Order of two Bloch levels at Γ in a simple cubic lattice with space group Pn3̄n

A particle in the infinite continuum has H = −∇² + V, with

V = −2 C₁ − 1.5 C₂
C₁ = cos 2x sin y sin z + cyclic
C₂ = sin 4x sin 2y cos z − sin 4x cos y sin 2z + cyclic

Lengths are in units of a/2π and energies of (2πħ/a)²/2m, for a cube of side a. Reciprocal vectors G = (h, j, l) have integer entries, and |G|² = h² + j² + l².

At Bloch vector k = (0, 0, 0), sector A is odd under (x, y, z) → (−x, y + π, z + π), (−z, y + π, −x) and (x + π, −z, −y). Sector B is even under (x + π, y + π, −z), and odd under (−x, y + π, z + π) and (−y, −x, z + π). Bound their lowest levels, E_A and E_B, and Δ = E_B − E_A. “+ cyclic” adds the two images, under x → y → z → x, of all the terms before it in its sum.

Bounds are rounded outwards (lower ones down, upper ones up), and each term in a sum's upper bound is rounded up. Percentages, and bounds on Δ for this V, come from the printed numbers.

Term by term V ≥ −(2×3 + 1.5×6) = −15, and subdividing the cell proves V ≥ v = −4.41.

Sector A has symmetrized waves of kinetic energy 1, 3, 5, …, of which eight are needed.

function | kinetic energy t | mean square
f₁ = sin x + sin y + sin z | 1 | 3/2
f₂ = sin x sin y sin z | 3 | 1/8
f₃ = cos 2x sin y + cos 2x sin z + cyclic | 5 | 3/2
f₄ = cos 2x cos 2y sin z + cyclic | 9 | 3/8
f₅ = sin 3x sin y sin z + cyclic | 11 | 3/8
f₆ = cos 3x sin 2y cos z − cos 3x cos y sin 2z + cyclic | 14 | 3/4
f₇ = sin 4x cos 3y cos z − sin 4x cos y cos 3z + cyclic | 26 | 3/4
f₈ = cos 5x sin 2y cos z − cos 5x cos y sin 2z + cyclic | 30 | 3/4

C₁f₁ = −(3/2) f₂ + (1/2) f₃ − f₄ + (1/2) f₅
C₂f₁ = (1/2) f₆ − (1/2) f₇ − (1/2) f₈
Vf₁ = 3 f₂ − f₃ + 2 f₄ − f₅ − 0.75 f₆ + 0.75 f₇ + 0.75 f₈

So f₁ has energy θ = 1, and squared couplings (after normalization) w₂ = 3²/12 = 0.75, w₃ = 1² = 1, w₄ = 2²/4 = 1, w₅ = 1²/4 = 0.25, w₆ = 0.75²/2 = 0.28125, w₇ = 0.75²/2 = 0.28125 and w₈ = 0.75²/2 = 0.28125. Orthogonal to f₁, H ≥ t + v ≥ 3 − 4.41 = −1.41. By the Schur complement, any E below −1.41 with Σ w/(t + v − E) ≤ θ − E is a lower bound. At E = −1.77 the sum is 0.75/0.36 + 1/2.36 + 1/6.36 + 0.25/8.36 + 0.28125/11.36 + 0.28125/23.36 + 0.28125/27.36 ≤ 2.084 + 0.424 + 0.158 + 0.030 + 0.025 + 0.013 + 0.011 = 2.745, and θ − E = 2.77, so E_A ≥ −1.77. Temple's inequality gives nothing from f₁, since −1.41, the bound on the sector's second level, doesn't exceed θ. V averages 0 in f₂, so f₁ + u f₂ has energy (1 + 0.5 u + 0.25 u²)/(1 + (1/12) u²), and u = −1.3 gives E_A ≤ 0.68.

Sector B starts at t = 1, 3, 5, …, of which ten are needed.

function | t | mean square
g₁ = cos z | 1 | 1/2
g₂ = sin x sin y cos z | 3 | 1/8
g₃ = cos 2x sin y sin 2z + sin x cos 2y sin 2z | 9 | 1/4
g₄ = sin x sin y cos 3z | 11 | 1/8
g₅ = sin 2x cos y sin 3z − cos x sin 2y sin 3z | 14 | 1/4
g₆ = sin 4x cos y sin z − cos x sin 4y sin z | 18 | 1/4
g₇ = sin 4x sin 2y − sin 2x sin 4y | 20 | 1/2
g₈ = sin 4x sin 2y cos 2z − sin 2x sin 4y cos 2z | 24 | 1/4
g₉ = sin 4x cos y sin 3z − cos x sin 4y sin 3z | 26 | 1/4
g₁₀ = sin 2x cos y sin 5z − cos x sin 2y sin 5z | 30 | 1/4

C₁g₁ = (1/2) g₂ + (1/2) g₃ + (1/2) g₄
C₂g₁ = (1/2) g₅ − (1/2) g₆ + (1/2) g₇ + (1/2) g₈ − (1/2) g₉ + (1/2) g₁₀
Vg₁ = −g₂ − g₃ − g₄ − 0.75 g₅ + 0.75 g₆ − 0.75 g₇ − 0.75 g₈ + 0.75 g₉ − 0.75 g₁₀

Here θ = 1, and w₂ = 1²/4 = 0.25, w₃ = 1²/2 = 0.5, w₄ = 1²/4 = 0.25, w₅ = 0.75²/2 = 0.28125, w₆ = 0.75²/2 = 0.28125, w₇ = 0.75² = 0.5625, w₈ = 0.75²/2 = 0.28125, w₉ = 0.75²/2 = 0.28125 and w₁₀ = 0.75²/2 = 0.28125. E must stay below 3 − 4.41 = −1.41. At E = −1.52 the sum is 0.25/0.11 + 0.5/6.11 + 0.25/8.11 + 0.28125/11.11 + 0.28125/15.11 + 0.5625/17.11 + 0.28125/21.11 + 0.28125/23.11 + 0.28125/27.11 ≤ 2.273 + 0.082 + 0.031 + 0.026 + 0.019 + 0.033 + 0.014 + 0.013 + 0.011 = 2.502, and θ − E = 2.52, so E_B ≥ −1.52. Temple fails, as −1.41 ≤ θ. V averages 0 in g₂, so g₁ + u g₂ has energy (1 − 0.5 u + 0.75 u²)/(1 + 0.25 u²), and u = 0.47 gives E_B ≤ 0.89.

So far −2.2 ≤ Δ ≤ 2.66, which leaves the order open. Now let P project on a sector's n functions of least kinetic energy, listed above or not. Ritz's upper bound ignores the rest. Schur's lower bound keeps the couplings to them, but lowers V to −4.41 among them. Aronszajn's lowers W = V + 4.41 ≥ 0 to WP(PWP)⁻¹PW, and also bounds the second level, which Temple's inequality needs.

sector | n | Ritz (upper) | Schur | Aronszajn | Temple | (upper − best lower)/splitting | time
A | 1 | 1.00 | −1.77 | −1.56 | no bound | 1030% | 13 ms
A | 3 | 0.60 | 0.32 | 0.33 | −0.61 | 109% | 9 ms
A | 7 | 0.495 | 0.414 | 0.418 | −0.044 | 31% | 4 ms
A | 17 | 0.451 | 0.432 | 0.432 | 0.244 | 7.6% | 10 ms
A | 38 | 0.43492 | 0.43477 | 0.43477 | 0.43143 | 0.060% | 22 ms
A | 84 | 0.4347846 | 0.4347821 | 0.4347821 | 0.4346867 | 0.0010% | 40 ms
B | 1 | 1.00 | −1.52 | −1.46 | no bound | 990% | 4 ms
B | 4 | 0.88 | 0.55 | 0.57 | −2.98 | 125% | 4 ms
B | 9 | 0.80 | 0.63 | 0.64 | −0.36 | 64% | 6 ms
B | 20 | 0.758 | 0.663 | 0.668 | −0.096 | 36% | 9 ms
B | 44 | 0.6916 | 0.6819 | 0.6820 | 0.5584 | 3.9% | 16 ms
B | 97 | 0.68341 | 0.68324 | 0.68325 | 0.67884 | 0.064% | 43 ms
B | 213 | 0.6832631 | 0.6832592 | 0.6832593 | 0.6830963 | 0.0015% | 0.2 s

Hence 0.2484747 ≤ Δ ≤ 0.2484810, and A is lower.

First-order perturbation theory gives Δ = 0, missing the splitting. Second order gives 1 − 0.75/2 − 1/4 − 1/8 − 0.25/10 − 0.28125/13 − 0.28125/25 − 0.28125/29 ≈ 0.1824 for A, which is provably too low, by about 102% of |Δ|. For B it gives 1 − 0.25/2 − 0.5/8 − 0.25/10 − 0.28125/13 − 0.28125/17 − 0.5625/19 − 0.28125/23 − 0.28125/25 − 0.28125/29 ≈ 0.6865, which is provably too high, by about 1.3% of |Δ|.

By Hellmann–Feynman, ⟨C⟩ is a level's slope in that term's amplitude. Every term has mean 0 in f₁ and g₁. The means in the converged states are uncertified, and the last column is proved.

term | mean in state A | in state B | Δ without the term
C₁ | 0.42 | 0.23 | [−0.0580, −0.0579]
C₂ | 0.08 | 0.12 | [0.283, 0.284]

Removing C₁ reverses the order.